Bounds on the pair-binding energy of a pentagonal antiprism in the attractive Hubbard model

The 10 sites have one orbital each, and the 20 bonds are 1–2–…–10, 1–3, 1–9, 1–10, 2–4, 2–10, 3–5, 4–6, 5–7, 6–8, 7–9 and 8–10. The Hamiltonian is H = −t Σ hᵢⱼ + U Σ nᵢ↑nᵢ↓, where hᵢⱼ = Σσ (c†ᵢσ cⱼσ + h.c.) hops along a bond. Here t = 1 and U = −1, so energies are in units of t.

E(N) is the lowest energy of this finite lattice model with N electrons and any spin. We bound Δ = E(10) + E(8) − 2E(9).

Bounds are rounded outwards (lower ones down, upper ones up). Differences and percentages come from the printed numbers.

The one-electron levels are −4, −2.236 (twice), 0, 1 (four times) and 2.236 (twice), so nine free electrons leave an open shell, with one in the four orbitals at 1.

energy | N = 8 | N = 9 | N = 10 | second difference
free electrons | −16.944 | −15.944 | −14.944 | 0.000
least interaction energy | −4 | −4 | −5 | −1
best determinant found (upper bounds) | −18.544 | −17.959 | −17.691 | −0.317
Lanczos vector (upper bounds) | −18.666 | −18.082 | −17.907 | −0.409

The Lanczos vectors have spins 0, 1/2 and 0. To prove Δ < 0, a lower bound on E(9) must exceed the mean of its neighbours' upper bounds, −18.2865. For each N we minimize ⟨H⟩ over moments for which ⟨A†B⟩ is a positive semidefinite matrix and ⟨A†(Σnᵢ − N)⟩ = 0, averaging over the 20 permutations of the sites that preserve H, and verify the dual solution in interval arithmetic. For N = 9 every multiplet has a member with total Sᶻ = ½, so that is fixed too. Rung 0 draws A and B from 1, cᵢσ, nᵢ, nᵢ↑nᵢ↓, cᵢ↑cᵢ↓ and the spins Sᵢ, and each later rung adds a family, all together with adjoints, spin-rotated images and i ↔ j.

rung | added | most moments | seconds | E(8) ≥ | E(9) ≥ | E(10) ≥ | Δ ≥ | Δ ≤
0 | – | 53 | 0.2 | −20.945 | −19.945 | −19.945 | −4.726 | 3.317
1 | nᵢ↓cᵢ↑ on the 10 sites | 73 | 0.2 | −18.836 | −18.465 | −18.418 | −1.090 | 0.357
2 | c†ⱼ↓cᵢ↑cᵢ↓ on the 20 bonds | 223 | 0.6 | −18.808 | −18.425 | −18.382 | −1.026 | 0.277
3 | nᵢcⱼ↑ on the 20 bonds | 461 | 1.8 | −18.728 | −18.247 | −18.114 | −0.678 | −0.079
4 | c†ᵢσ cⱼσ′ and cᵢσ cⱼσ′ on the 20 bonds | 679 | 2.9 | −18.727 | −18.247 | −18.112 | −0.675 | −0.079
5 | c†ₖ↓cᵢ↑cᵢ↓ on the 20 pairs i, k two bonds apart | 997 | 7.2 | −18.707 | −18.217 | −18.072 | −0.615 | −0.139
6 | nᵢcₖ↑ on the 20 pairs i, k two bonds apart | 1210 | 16 | −18.697 | −18.184 | −18.021 | −0.554 | −0.205
7 | Sᶻᵢcⱼ↑ + S⁻ᵢcⱼ↓ on the 20 bonds | 1738 | 39 | −18.683 | −18.160 | −17.996 | −0.515 | −0.253

Rung 3 is the first to prove Δ < 0, so no chemical potential makes N = 9 the ground state. Moving one electron between two separate copies that hold 9 each lowers their total energy by 0.253 to 0.515. The last brackets on the three energies are 0.017, 0.078 and 0.089 wide, which makes that on Δ 0.262 wide, or 64% of the trial states' |Δ|.

Rung 7 gives these bounds when it is told less about the sector. With only the mean number fixed, it admits an equal mixture of 8 and 10 electrons, so no list of operators could prove Δ < 0.

rung 7 with | E(8) ≥ | E(9) ≥ | E(10) ≥ | Δ ≥ | Δ ≤
no condition on Sᶻ | −18.683 | −18.366 | −17.996 | −0.515 | 0.159
only ⟨Σnᵢ⟩ = N | −18.684 | −18.367 | −17.997 | −0.517 | 0.161

These are some of the last rung's uncertified moments, with the symmetry-averaged trial states' in brackets.

moment | N = 8 | N = 9 | N = 10
⟨n₁⟩ | 0.800 (0.800) | 0.900 (0.900) | 1.000 (1.000)
Σ⟨nᵢ↑nᵢ↓⟩ | 1.883 (1.849) | 2.412 (2.276) | 3.187 (3.119)

Around other electron numbers, rung 7 gives:

N | E(N) ≥ | E(N) ≤ | Δ ≥ | trial Δ | Δ ≤
5 | −15.369 | −15.362 | – | – | –
6 | −17.920 | −17.918 | 2.235 | 2.249 | 2.253
7 | −18.232 | −18.225 | −0.153 | −0.134 | −0.120
8 | −18.683 | −18.666 | 0.940 | 1.025 | 1.059
9 | −18.160 | −18.082 | −0.515 | −0.409 | −0.253
10 | −17.996 | −17.907 | 0.178 | 0.431 | 0.609
11 | −17.476 | −17.301 | −0.604 | −0.421 | −0.071
12 | −17.210 | −17.116 | 0.094 | 0.442 | 0.630
13 | −16.662 | −16.489 | – | – | –